Choosing moments to bound the energy of a C₁₀H₁₀ non-Kekulé diradical with one pentagon in the extended Hubbard model

The molecule is C₁₀H₁₀, with the SMILES [CH2]C1=CC(=CC=C)C=C1[CH2]. Its 10 carbons, numbered in that order, have one π orbital each, and the 10 bonds are 1–2–…–7, 8–9–10, 2–9 and 4–8. The Hamiltonian is H = −t Σ hᵢⱼ + U Σ nᵢ↑nᵢ↓ + V Σ (nᵢ − 1)(nⱼ − 1), where hᵢⱼ = Σσ (c†ᵢσ cⱼσ + h.c.) hops along a bond. Here t = 1, U = 3 and V = 1 on the bonds, so energies are in units of t.

E₀ is the lowest energy of this finite lattice model with 10 π electrons. Which of 11 families of constraints raise a lower bound on it most cheaply?

Bounds are rounded outwards (lower ones down, upper ones up), and in the table of candidates, shares between 1.5% and 2% are rounded down. Unless stated otherwise, gaps and percentages come from the printed numbers.

The Hückel levels are −2.303, −1.618, −1 (twice), 0 (twice), 0.618, 1.303 and 2 (twice), so 10 free electrons leave an open shell, with two in the two orbitals at 0, at a total of −11.84. With the interaction, the best determinant found, with Sᶻ = 1, gives E₀ ≤ −7.04447, and a Lanczos vector of spin 1 over 63,504 determinants gives E₀ ≤ −7.71723. Their difference, 0.67276, serves as the correlation energy.

A ground state makes the matrix ⟨A†B⟩ positive semidefinite for A, B in any list of operators, and has ⟨A†(Σnᵢ − 10)⟩ = 0, so the least ⟨H⟩ under these conditions is a lower bound. The first list has 1, cᵢσ, nᵢ, nᵢ↑nᵢ↓, cᵢ↑cᵢ↓, the spins Sᵢ and their adjoints. Averaging over spin rotations and the symmetry (1↔10, 2↔9, 3↔8) leaves 200 unknown moments, and the bound is −11.82681. No state has the optimal moments found. They make atom 2 empty, single and double with probabilities p₀ = 0.000, p₁ = 1.000 and p₂ = 0.000, for which Cauchy–Schwarz limits √(⟨h₁₂⟩² + ⟨h₂₃⟩² + ⟨h₂₉⟩²) to √(8p₁)(√p₀ + √p₂) = 0.00, yet they have √(1.479² + 1.090² + 0.687²) = 1.96.

At atom 2 the equations of motion are
  [c₂↑, H] = −c₁↑ − c₃↑ − c₉↑ + 3n₂↓c₂↑ + φc₂↑,
  [n₂↓c₂↑, H] = 3n₂↓c₂↑ + φn₂↓c₂↑ − (n₂↓c₁↑ − S⁻₂c₁↓ + c†₁↓c₂↑c₂↓) − (n₂↓c₃↑ − S⁻₂c₃↓ + c†₃↓c₂↑c₂↓) − (n₂↓c₉↑ − S⁻₂c₉↓ + c†₉↓c₂↑c₂↓),
where φ = (n₁ − 1) + (n₃ − 1) + (n₉ − 1) is the potential of the other atoms.
They suggest some of these 11 candidates, each taken together with adjoints, spin-rotated images and i ↔ j:
- Hubbard operators: nᵢ↓cᵢ↑ on the 10 atoms
- bond hops: c†ᵢσ cⱼσ′ on the 10 bonds
- bond pairs: cᵢσ cⱼσ′ on the 10 bonds
- spin-dressed electrons: Sᶻᵢcⱼ↑ + S⁻ᵢcⱼ↓ on the 10 bonds
- charge-dressed electrons: nᵢcⱼ↑ on the 10 bonds
- pair-dressed holes: c†ⱼ↓cᵢ↑cᵢ↓ on the 10 bonds
- spin-3/2 operators: S⁺ᵢcⱼ↓ on the 10 bonds
- exchange operators: Sᵢ·Sⱼ on the 10 bonds
- distant spin dressings: Sᶻᵢcₖ↑ + S⁻ᵢcₖ↓ on the 13 pairs i, k two bonds apart
- two-site density matrices: ρ ⪰ 0 on the 10 bonds
- three-site density matrices: ρ ⪰ 0 on the 13 connected triples

Each round tries every candidate left. The table gives the share of the remaining gap that it closes, and in brackets the moments that it adds. Of those that close at least 2% and a third of the round's largest share, the best per added moment is kept. A row ends when its family is kept. We stop after six rounds. Figures for sets whose bounds aren't printed use unrounded values.

candidate | round 1 | round 2 | round 3 | round 4 | round 5 | round 6
Hubbard operators | 49% (78)
bond hops | 74% (242) | 56% (229)
bond pairs | 29% (109) | 0% (96) | 11% (80)
spin-dressed electrons | 0% (198) | 14% (264) | 24% (241) | 38% (241)
charge-dressed electrons | 43% (198) | 61% (264) | 20% (241) | 13% (241) | 27% (380)
pair-dressed holes | 28% (184) | 1.8% (257) | 8% (241) | 5% (226) | 7% (365) | 12% (512)
spin-3/2 operators | 0% (136) | 0% (122) | <0.1% (99) | 0.5% (99) | 0.3% (68) | 1% (68)
exchange operators | 0% (117) | 0% (117) | 1% (168) | 0.1% (168) | 1% (153) | 0.2% (138)
distant spin dressings | 0% (282) | 12% (358) | 15% (326) | 14% (326) | 10% (507) | 20% (658)
two-site density matrices | 22% (20) | 9% (0) | 4% (0) | 1% (0) | 3% (0) | 1% (0)
three-site density matrices | 59% (561) | 46% (518) | 21% (449) | 15% (434) | 20% (373) | 23% (305)

round | added | moments | largest block | seconds for the kept set | E₀ ≥ | gap/correlation energy
1 | Hubbard operators | 278 | 14 | 0.1 | −9.83361 | 315%
2 | bond hops | 507 | 27 | 0.5 | −8.65407 | 139%
3 | bond pairs | 587 | 27 | 0.7 | −8.55507 | 125%
4 | spin-dressed electrons | 828 | 27 | 1.0 | −8.23381 | 77%
5 | charge-dressed electrons | 1208 | 40 | 2.7 | −8.09478 | 56%
6 | three-site density matrices | 1513 | 40 | 4.8 | −8.00809 | 43%

The spin-dressed electrons work together with the Hubbard operators: they raise the bound by under 0.001 in round 1, but by 0.299 in round 2. Once the bond hops are in, the gain from charge-dressed electrons falls from 1.292 to 0.187. Leaving one family out of the final set multiplies its gap by 1.32 (Hubbard operators), 1.17 (bond hops), 1.01 (bond pairs), 1.99 (spin-dressed electrons), 1.43 (charge-dressed electrons) and 1.30 (three-site density matrices).

Here are some uncertified moments of the optima found, beside the symmetry-averaged trial state's. Some spin correlations are left out.

moment | round 1 | round 2 | round 6 | trial state
⟨n₁⟩ | 0.985 | 0.993 | 0.987 | 0.983
⟨n₂⟩ | 1.009 | 1.001 | 1.003 | 1.002
⟨n₃⟩ | 1.010 | 1.004 | 1.012 | 1.018
⟨n₄⟩ | 1.012 | 1.012 | 1.005 | 1.003
⟨n₅⟩ | 0.983 | 0.992 | 0.993 | 0.993
⟨n₆⟩ | 1.002 | 1.002 | 1.001 | 1.001
⟨n₇⟩ | 0.996 | 0.998 | 0.997 | 0.997
⟨n₁↑n₁↓⟩ | 0.103 | 0.100 | 0.101 | 0.115
⟨n₂↑n₂↓⟩ | 0.212 | 0.186 | 0.187 | 0.186
⟨n₃↑n₃↓⟩ | 0.141 | 0.129 | 0.147 | 0.153
⟨n₄↑n₄↓⟩ | 0.209 | 0.196 | 0.190 | 0.193
⟨n₅↑n₅↓⟩ | 0.150 | 0.132 | 0.141 | 0.141
⟨n₆↑n₆↓⟩ | 0.187 | 0.166 | 0.170 | 0.171
⟨n₇↑n₇↓⟩ | 0.095 | 0.113 | 0.115 | 0.118
⟨h₁₂⟩ | 1.395 | 1.319 | 1.288 | 1.399
⟨h₂₃⟩ | 1.078 | 1.069 | 1.047 | 0.977
⟨h₂₉⟩ | 0.742 | 0.816 | 0.712 | 0.592
⟨h₃₄⟩ | 1.079 | 1.071 | 1.009 | 1.014
⟨h₄₅⟩ | 1.057 | 1.078 | 1.034 | 1.011
⟨h₅₆⟩ | 1.220 | 1.115 | 1.093 | 1.041
⟨h₆₇⟩ | 1.432 | 1.423 | 1.397 | 1.449
⟨S₁·S₂⟩ | – | – | −0.309 | −0.347
⟨S₂·S₃⟩ | – | – | −0.199 | −0.176
⟨S₂·S₉⟩ | – | – | −0.085 | −0.049
⟨S₃·S₄⟩ | – | – | −0.189 | −0.188
⟨S₄·S₅⟩ | – | – | −0.204 | −0.189
⟨S₅·S₆⟩ | – | – | −0.232 | −0.206

With the multipliers checked in interval arithmetic, the families kept give −8.00809 ≤ E₀ ≤ −7.71723. For other values of V, here is the bracket with the first list and Hubbard operators, and the share of it that one more family closes.

V | 0 | 0.375 | 0.75 | 1.5 | 3
E₀ ≤ | −6.512 | −6.917 | −7.375 | −8.516 | −13.387
E₀ ≥ | −7.448 | −8.228 | −9.140 | −11.517 | −18.855
bond hops | 3% | 33% | 49% | 63% | 54%
bond pairs | 0% | 0% | 0% | <0.1% | 0.1%
spin-dressed electrons | 56% | 34% | 20% | 8% | 2%
charge-dressed electrons | 16% | 42% | 56% | 66% | 59%
pair-dressed holes | 7% | 4% | 3% | 2% | 2%
spin-3/2 operators | 0% | 0% | 0% | 0% | 0%
exchange operators | 0% | 0% | 0% | 0% | 0%
distant spin dressings | 34% | 23% | 16% | 5% | 2%
two-site density matrices | 0% | 6% | 8% | 11% | 6%
three-site density matrices | 24% | 40% | 46% | 44% | 38%